Slowest relaxation of a stirred mixture of 4 species

N particles react by
2A ⇌ A + B, k = 2 forward, 3 back
A + C ⇌ B + D, k = 2 forward, 9 back
A + D ⇌ B + C, k = 2 forward, 1 back
2C ⇌ C + D, k = 1 forward, 3 back
at rates k·nn′/N, or k·n(n − 1)/N for like reactants. Bound the master equation's least nonzero decay rate Δ, over all compositions, as N → ∞.

All bounds are rounded outwards (lower ones down, upper ones up). The percentage width comes from the printed bounds.

Write dp/dt = −Hp/N. Detailed balance holds at A:B:C:D = 3:2:3:1, so H is similar to a sum of positive terms hᵢⱼ, one for each pair of particles. It conserves n(C) + n(D). Two particles: H = [[4,−3], [−4,3]] on AA,AB; H = [[2,−9], [−2,9]] on AC,BD; H = [[2,−1], [−2,1]] on AD,BC; H = [[2,−3], [−2,3]] on CC,CD; and H = 0 on any other pair. So a pair term has norm 11.

Upper bounds. The fractions obey a′ = −2a² + 3ab − 2ac − 2ad + bc + 9bd, b′ = 2a² − 3ab + 2ac + 2ad − bc − 9bd, c′ = −2ac + 2ad − bc + 9bd − c² + 3cd, d′ = 2ac − 2ad + bc − 9bd + c² − 3cd. Near an equilibrium, linear observables are eigenfunctions up to an error of order 1/√N, so each nonzero eigenvalue x of the linearized dynamics is at least Δ. Among the species present, its matrix is minus the Jacobian. For absent species it is instead minus the rate matrix of one such particle in that background, which counts as lost when a reaction leaves two of them. A search for equilibria with low x gave these examples. By composition A:B:C:D,
0:1:0:0 has [[3,0,0,0], [0,0,0,0], [0,0,1,0], [0,0,0,9]], x(x − 1)(x − 3)(x − 9) = 0, so Δ ≤ 1.
0:0:0:1 has [[2,0,0,0], [0,9,0,0], [0,0,3,0], [0,0,0,0]], x(x − 2)(x − 3)(x − 9) = 0, so Δ ≤ 2.
3:2:0:0 has [[6,−9,0,0], [−6,9,0,0], [0,0,8,−24], [0,0,−8,24]]/5, x²(x − 3)(5x − 32) = 0, so Δ ≤ 3.
0:0:3:1 has [[8,−12,0,0], [−8,12,0,0], [0,0,3,−9], [0,0,−3,9]]/4, x²(x − 3)(x − 5) = 0, so Δ ≤ 3.
3:2:6:2 has [[22,−33,4,−12], [−22,33,−4,12], [8,−12,14,−42], [−8,12,−14,42]]/13, x²(169x² − 1443x + 2760) = 0, so Δ ≤ 2.893.
3:2:3:1 has [[14,−21,4,−12], [−14,21,−4,12], [4,−6,11,−33], [−4,6,−11,33]]/9, x²(27x² − 237x + 460) = 0, so Δ ≤ (79 − √721)/18 ≤ 2.898.

Lower bounds. H² sums products of pair terms that coincide (≥ 0), share one particle (T) or are disjoint (R ≥ 0). If T + tR ≥ κH for n particles and some fixed t, averaging over the n-subsets of N particles gives T + tR(n − 3)/(N − 3) ≥ κH(N − 2)/(n − 2). For large N the left side is at most H², so Δ ≥ κ/(n − 2). For n = 3, κ is the least generalized eigenvalue away from the zero mode. On the classes of connected states on which H acts:
AAA,AAB,ABB: H = [[12,−6,0], [−12,10,−6], [0,−4,6]], T = [[132,−90,36], [−180,126,−54], [48,−36,18]], κ² − 14κ + 9 = 0, κ = 7 − 2√10
AAC,AAD,ABC,ABD,BBC,BBD: H = [[8,0,−3,−9,0,0], [0,8,−1,−3,0,0], [−4,−4,6,0,0,−18], [−4,−4,0,14,−2,0], [0,0,0,−2,2,0], [0,0,−2,0,0,18]], T = [[40,48,−21,−99,18,54], [16,40,−11,−45,6,18], [−28,−44,42,48,0,−234], [−44,−60,16,122,−26,0], [8,8,0,−26,2,0], [8,8,−26,0,0,162]], κ⁵ − 20κ⁴ + 86κ³ + 212κ² − 879κ + 312 = 0, κ = −3.213
ACC,ACD,ADD,BCC,BCD,BDD: H = [[6,−3,0,0,−9,0], [−2,7,0,−2,0,−18], [0,0,4,0,−1,0], [0,−2,0,4,−3,0], [−4,0,−4,−2,13,0], [0,−2,0,0,0,18]], T = [[24,−24,36,24,−72,54], [−16,52,0,−16,24,−252], [4,0,8,2,−14,0], [16,−16,12,10,−36,36], [−32,16,−56,−24,98,0], [4,−28,0,4,0,162]], (κ + 1)(3κ⁴ − 60κ³ + 319κ² − 186κ − 360) = 0, κ = −1
CCC,CCD,CDD: H = [[6,−6,0], [−6,8,−6], [0,−2,6]], T = [[42,−54,36], [−54,72,−54], [12,−18,18]], (κ − 1)(κ − 9) = 0, κ = 1
That proves nothing.
For n = 4, t = 1, κ is the least generalized eigenvalue away from the zero mode. On the classes of connected states on which H acts:
AAAA,AAAB,AABB,ABBB: H = [[24,−9,0,0], [−24,21,−12,0], [0,−12,16,−9], [0,0,−4,9]], T + R = [[624,−342,108,0], [−912,654,−360,108], [288,−360,324,−162], [0,48,−72,54]], (κ − 14)(κ² − 35κ + 54) = 0, κ = (35 − √1009)/2
the 8 states connected to AAAC: κ = −0.9827
the 9 states connected to AACC: κ = 1.461
the 8 states connected to ACCC: κ = 2.164
CCCC,CCCD,CCDD,CDDD: H = [[12,−9,0,0], [−12,15,−12,0], [0,−6,14,−9], [0,0,−2,9]], T + R = [[192,−198,108,0], [−264,330,−288,108], [72,−144,216,−162], [0,12,−36,54]], (κ − 10)(κ² − 25κ + 54) = 0, κ = (25 − √409)/2
That proves nothing.

Lower bounds on Δ as n grows. Knabe's version uses only the n-particle gap ε and the pair term's norm, and the other columns are κ/(n − 2):
n | largest matrix | gap ε of H ≥ | Knabe (ε − 11)/(n − 2) | t = 0 | t = 1 | t = 100 | seconds
3 | 6 | 1.877 | none | fails (≈ −3.2) | fails (≈ −3.2) | fails (≈ −3.2) | 0.03
4 | 9 | 2.887 | none | fails (≈ −1.1) | fails (≈ −0.49) | 0.0740 | 0.03
5 | 12 | 3.834 | none | fails (≈ −0.30) | 0.0941 | 0.667 | 0.05
7 | 20 | 5.774 | none | 0.233 | 0.484 | 0.940 | 0.08
10 | 36 | 8.773 | none | 0.490 | 0.695 | 0.989 | 0.1
15 | 72 | 13.79 | 0.214 | 0.644 | 0.821 | 0.9954 | 0.3
25 | 182 | 23.8 | 0.556 | 0.675 | 0.901 | 0.9975 | 2

So 0.9975 ≤ Δ ≤ 1, a width of 0.25% of the upper bound. A worst state (uncertified) at n = 25, t = 100 has mean composition ≈0:96:4:≈0%, against 0:100:0:0% for the best equilibrium above.